Free energy of the Ising antiferromagnet on the bow-tie lattice with two types of bond

The infinite bow-tie lattice has sites A and B in each cell (x,y). With a bare letter meaning cell 0, the bonds of type 1 are the translates of A–B, A–B(−1,0), A–B(0,−1) and A–B(−1,−1); those of type 2 are the translates of A–A(1,0). Each site has a spin + or −, and δᵢⱼ is 1 for equal spins and 0 otherwise. The Boltzmann weight has a factor (1/2)^δᵢⱼ for each bond of type 1 and (1/3)^δᵢⱼ for each bond of type 2. Up to a shift of the energy's zero, that is H = −ΣJσᵢσⱼ with βJ₁ = −0.347 and βJ₂ = −0.549. Z sums these weights on a box of N sites with free boundaries. Bound p = lim (ln Z)/N, which is −βf per site.

Bounds are rounded outwards (lower ones down, upper ones up). Gaps and percentages come from the printed numbers.

Label sublattices by x mod 2, and give the states +, − independent probabilities (1/4, 3/4) on A₀; (3/4, 1/4) on A₁; (1/2, 1/2) on B. By Gibbs–Bogoliubov, p is at least any state's entropy plus its mean log weight, here 0.62774 + ln(1/2) + (3/16) ln(1/3), so p ≥ −0.2714.

Order the sites by y, then x, then letter, and write the weight as a product of one factor W per site, which depends on that site and on a few earlier ones, its shield. Summing over the last site turns its W into a number R(shield), and so on backwards, so each site multiplies Z by between min R and max R. Moving a positive factor from some sites in one W to their translates in another leaves p unchanged, and can make R more even. Each site is numbered 0, and its shield 1, 2, … is the first k of its list, but always includes those before the semicolon, with which it interacts.
A: B(−1,0), A(−1,0), B(0,−1), B(−1,−1); B(1,−1), B(2,−1), B(3,−1), B(−2,0), B(4,−1), B(−3,0), B(5,−1), B(−4,0)
B: A; B(−1,0), B(1,−1), B(0,−1), B(−2,0), B(2,−1), B(3,−1), B(−3,0), B(4,−1), B(−4,0), B(5,−1), B(−5,0)
Shield states are listed up to reversing all spins.

With nothing moved, only the sites that interact with site 0 matter.
A: W = (1/2)^(δ₀₁ + δ₀₃ + δ₀₄) · (1/3)^δ₀₂, so R(++++) = 1/24 + 1 = 25/24, R(+++−) = R(++−+) = R(+−−−) = 1/12 + 1/2 = 7/12, R(++−−) = R(+−+−) = R(+−−+) = 1/6 + 1/4 = 5/12, R(+−++) = 1/8 + 1/3 = 11/24.
B: W = (1/2)^δ₀₁, and R = 1/2 + 1 = 3/2 always.
Hence 5/12 × 3/2 ≤ e^(2p) ≤ 25/24 × 3/2, and −0.236 ≤ p ≤ 0.224.

At k = 1, move factors from 2,4 of A to 0,3 of A and 1,2 of A to 0,1 of B.
A: W = (1/2)^(δ₀₁ + δ₀₃ + δ₀₄) · (1/3)^δ₀₂ · (10/7)^(δ₀₃ − δ₁₂ − δ₂₄), so R(++++) = 7/240 + 49/100 = 623/1200, R(+++−) = R(+−−−) = 1/12 + 7/20 = 13/30, R(++−+) = 49/1200 + 7/20 = 469/1200, R(++−−) = R(+−+−) = 7/60 + 1/4 = 11/30, R(+−++) = 5/28 + 1/3 = 43/84, R(+−−+) = 1/4 + 5/21 = 41/84.
B: W = (1/2)^δ₀₁ · (10/7)^δ₀₁, and R = 5/7 + 1 = 12/7 always.
Hence 11/30 × 12/7 ≤ e^(2p) ≤ 623/1200 × 12/7, and −0.233 ≤ p ≤ −0.058.

At k = 4, move factors from 2,4 of A to 0,3 of A; 1,2 of A to 0,1 of B; 1,3 of A to 0,3 of B; 1,4 of A to 0,4 of B; 3,4 of A to 0,2 of B and 2,3 of A to 1,3 of B.
A: W = (1/2)^(δ₀₁ + δ₀₃ + δ₀₄) · (1/3)^δ₀₂ · (7/5)^(δ₀₃ − δ₁₂ − δ₂₄) · (12/13)^(δ₁₃ + δ₃₄) · (6/7)^δ₁₄ · (13/14)^δ₂₃, so R(++++) = 0.0202 + 0.3460 = 0.3662, R(+++−) = R(+−−−) = 0.07143 + 0.30612 ≈ 0.3776, R(++−+) = 0.03644 + 0.30612 ≈ 0.3426, R(++−−) = R(+−+−) = 0.1099 + 0.2308 = 0.3407, R(+−++) = 0.12781 + 0.24345 ≈ 0.3713, R(+−−+) = 0.1990 + 0.1857 = 0.3847.
B: W = (1/2)^δ₀₁ · (7/5)^δ₀₁ · (13/12)^(δ₀₂ + δ₀₃) · (7/6)^δ₀₄ · (14/13)^δ₁₃, so R(++++) = 2.109, R(+++−) = 2.141, R(++−+) = 0.885 + 1.083 = 1.968, R(++−−) = 2.022, R(+−++) = 2.119, R(+−+−) = 0.817 + 1.361 = 2.178, R(+−−+) = 1.990, R(+−−−) = 2.069.
Hence, rounding outwards, 0.3406 × 1.968 ≤ e^(2p) ≤ 0.3847 × 2.178, and −0.201 ≤ p ≤ −0.088.

Next, arbitrary moved factors are optimized for each side separately, the lower one by a local search. The upper bound is then the Markov entropy decomposition, which replaces the entropy per site by that of a site given its shield. Gaps are relative to Δ = p + 0.2747, the gain over uniformly random states, which is 0.139 at the midpoint of the best bounds.
k | shield states | p ≥ | p ≤ | gap/Δ | time
1 | 9 | −0.228 | −0.074 | 111% | 0.1 s
2 | 10 | −0.218 | −0.079 | 100% | 0.1 s
3 | 12 | −0.206 | −0.085 | 87% | 0.1 s
4 | 16 | −0.167 | −0.114 | 38% | 0.1 s
6 | 64 | −0.143 | −0.131 | 8.6% | 0.1 s
8 | 256 | −0.1380 | −0.1341 | 2.8% | 0.2 s
10 | 1,024 | −0.1367 | −0.1352 | 1.1% | 1 s
12 | 4,096 | −0.13620 | −0.13569 | 0.37% | 25 s

Adding B(0,−1) for B at k = 4 divides the gap by 2.3, while adding B(−1,0) for B at k = 2 removes 9.7% of it. The Bethe approximation, −0.0849, lies 37% of Δ above the best upper bound. At k = 8, the upper bound is 0.224 with nothing moved, no better with one-site factors, −0.1286 with pairs, no better with triples and −0.1341 with four-site factors, as with all factors.

The local distribution that attains the k = 12 upper bound has, uncertified, ⟨δᵢⱼ⟩ = 0.394 on type 1 and ⟨δᵢⱼ⟩ = 0.345 on type 2, against 0.500 and 0.375 in the product state. With the weight (1/3)^(δᵢⱼ) changed to w^(δᵢⱼ), the bounds on p are these.
w | product state ≥ | k = 8 ≥ | k = 8 ≤
1/8 | −0.339 | −0.265 | −0.250
1/5 | −0.324 | −0.216 | −0.205
1/4 | −0.310 | −0.1852 | −0.1778
1/3 | −0.272 | −0.1380 | −0.1341
2/5 | −0.230 | −0.1035 | −0.1012
1/2 | −0.169 | −0.05590 | −0.05499
2/3 | −0.079 | 0.01471 | 0.01497